Lower bounds from smaller clusters, for d d d π⁻ μ⁻

Five point charges move in continuous three-dimensional space, with H = Σ pᵢ²/2mᵢ + Σᵢ<ⱼ qᵢqⱼ/rᵢⱼ and ħ = 1. Particles 1 to 5 are d, d, d, π⁻, μ⁻, with charges +1, +1, +1, −1, −1 and masses 17.75, 17.75, 17.75, 1.321, 1 in muon masses, so that energies are in muonic hartree. Only Coulomb forces act, and nothing decays. E is the bottom of the spectrum, at zero total momentum. No exclusion principle is imposed, as if identical particles were bosons or all had different internal states. Labels such as 14 name groups of particles. Bound E by splitting H.

Bounds are rounded outwards (lower ones down, upper ones up), with each ν in the sums over pairs rounded down. Gaps, and percentages of them, come from the printed numbers.

If H is split into pieces, E is at least the sum of their ground energies. An attraction −g/r with kinetic energy νk²/2, where the momentum k is conjugate to the separation, has the ground energy −g²/(2ν). An isolated pair has ν = 1/mᵢ + 1/mⱼ:
attracting pairs | g | ν | energy alone
14, 24, 34 | 1 | 1/17.75 + 1/1.321 | −0.6147
15, 25, 35 | 1 | 1/17.75 + 1 | −0.4733

Drop the repulsions (12, 13, 23, 45) and divide each particle's kinetic energy equally among its attractions. Rounded down, the pairs get ν₁₄ = ν₂₄ = ν₃₄ = 0.2805; ν₁₅ = ν₂₅ = ν₃₅ = 0.3615, so E ≥ −½[3 × 1/0.2805 + 3 × 1/0.3615] ≥ −9.4970. Better, particle 1 gives all to 14; 2 gives all to 24; 3 gives all to 34; 4 gives 1/3 to 14, 1/3 to 24 and 1/3 to 34; 5 gives 1/3 to 15, 1/3 to 25 and 1/3 to 35. Then ν₁₄ = ν₂₄ = ν₃₄ = 0.3086; ν₁₅ = ν₂₅ = ν₃₅ = 1/3, and E ≥ −½[3 × 1/0.3086 + 3 × 1/(1/3)] ≥ −9.3607.

At zero total momentum p₁ can be eliminated, and any combination Σcₙpₙ with cⱼ − cᵢ = 1 (and c₁ = 0) is conjugate to the separation of i and j. A semidefinite program picks
k₁₄ = 0.293p₂ + 0.293p₃ + p₄ + 0.206p₅, ν₁₄ = 0.399
k₁₅ = 0.217p₂ + 0.217p₃ + 0.152p₄ + p₅, ν₁₅ = 0.463
k₂₄ = −0.293p₂ + 0.707p₄ − 0.088p₅, ν₂₄ = 0.399
k₂₅ = −0.217p₂ − 0.065p₄ + 0.783p₅, ν₂₅ = 0.463
k₃₄ = −0.293p₃ + 0.707p₄ − 0.088p₅, ν₃₄ = 0.399
k₃₅ = −0.217p₃ − 0.065p₄ + 0.783p₅, ν₃₅ = 0.463
To three decimals, Σνk² is 0.112p₂² + 0.112p₃² + 0.812p₄² + 1.054p₅² + 0.112p₂·p₃ + 0.112p₂·p₄ + 0.112p₂·p₅ + 0.112p₃·p₄ + 0.112p₃·p₅ + 0.112p₄·p₅, and twice the kinetic energy is 0.113p₂² + 0.113p₃² + 0.813p₄² + 1.056p₅² + 0.113p₂·p₃ + 0.113p₂·p₄ + 0.113p₂·p₅ + 0.113p₃·p₄ + 0.113p₃·p₅ + 0.113p₄·p₅. Unrounded, the latter minus the former is positive semidefinite. So E ≥ −½[3 × 1/0.399 + 3 × 1/0.463] ≥ −6.9992.

A triple can also keep part of a repulsion. Each takes a positive part of the kinetic form, which fixes its three ν (rounded here, with their shares of the isolated values; the rest of each is spent in triples that lack that pair). Its energy is at least inf (hφ)/φ for its Hamiltonian h and any φ > 0 (Barta). Here log φ is a polynomial of 255 terms in compactified distances, and Bernstein expansions verify the infimum. With optimized shares:
145 (and likewise 245, 345): potential −0.17/r₁₄ − 0.2/r₁₅ + (1/3)/r₄₅, with ν₁₄ = 0.09239 (11%), ν₁₅ = 0.12788 (12%), ν₄₅ = 0.00288 (0.16%). Its pair 15 alone would have −0.1564, and the triple is above −0.15673.
124 (and likewise 134, 234): potential −0.415/r₁₄ − 0.415/r₂₄ + 0.51/r₁₂, with ν₁₄ = 0.2649 (33%), ν₂₄ = 0.2649 (33%), ν₁₂ < 0.0001. Its pair 14 alone would have −0.3251, and the triple is above −0.32777.
125 (and likewise 135, 235): potential −0.4/r₁₅ − 0.4/r₂₅ + 0.49/r₁₂, with ν₁₅ = 0.3144 (30%), ν₂₅ = 0.3144 (30%), ν₁₂ < 0.0001. Its pair 15 alone would have −0.2545, and the triple is above −0.25773.
So E ≥ −3 × 0.15673 − 3 × 0.32777 − 3 × 0.25773 ≥ −2.2267.

From above, 300 correlated Gaussians give E ≤ −1.3004, in ball arithmetic. Relative to that energy:
pieces | E ≥ | gap | seconds
pairs, equal shares | −9.4970 | 630% | –
pairs, tuned shares | −9.3607 | 620% | –
pairs, mixed momenta | −6.9992 | 438% | 0.02
triples | −2.2267 | 71% | 59
Thus −2.2267 ≤ E ≤ −1.3004, from the row for triples. Triples close 84% of the gap that pairs leave.

The rest is uncertified. The triples' own trial energies add up to −2.2075, so up to about 2.1% of their gap comes from bounding them, and the rest from the splitting. With the repulsions dropped, the best triples would give about −6.68. In the Gaussian state the repulsion is 1.55 (12, 13, 23) and 0.560 (45), or 37% of the pairs' gap of 5.6988. Each triple's mean in that state exceeds its bound. The last column is the loss, relative to |E|, of the best splitting without that triple and its copies.
triple | mean | excess, over all copies | loss without it
145 (×3) | −0.02109 | 0.40692 | 19%
124 (×3) | −0.23727 | 0.27150 | 140%
125 (×3) | −0.17512 | 0.24783 | 112%

The relaxations' optimal ⟨1/r⟩, beside the Gaussian state's:
pairs | coupling | pairs' optimum | triples' optimum | Gaussians
12, 13, 23 | +1 | dropped | 0.23 | 0.518
14, 24, 34 | −1 | 2.51 | 0.92 | 0.837
15, 25, 35 | −1 | 2.16 | 0.78 | 0.735
45 | +1 | dropped | under 0.004 | 0.560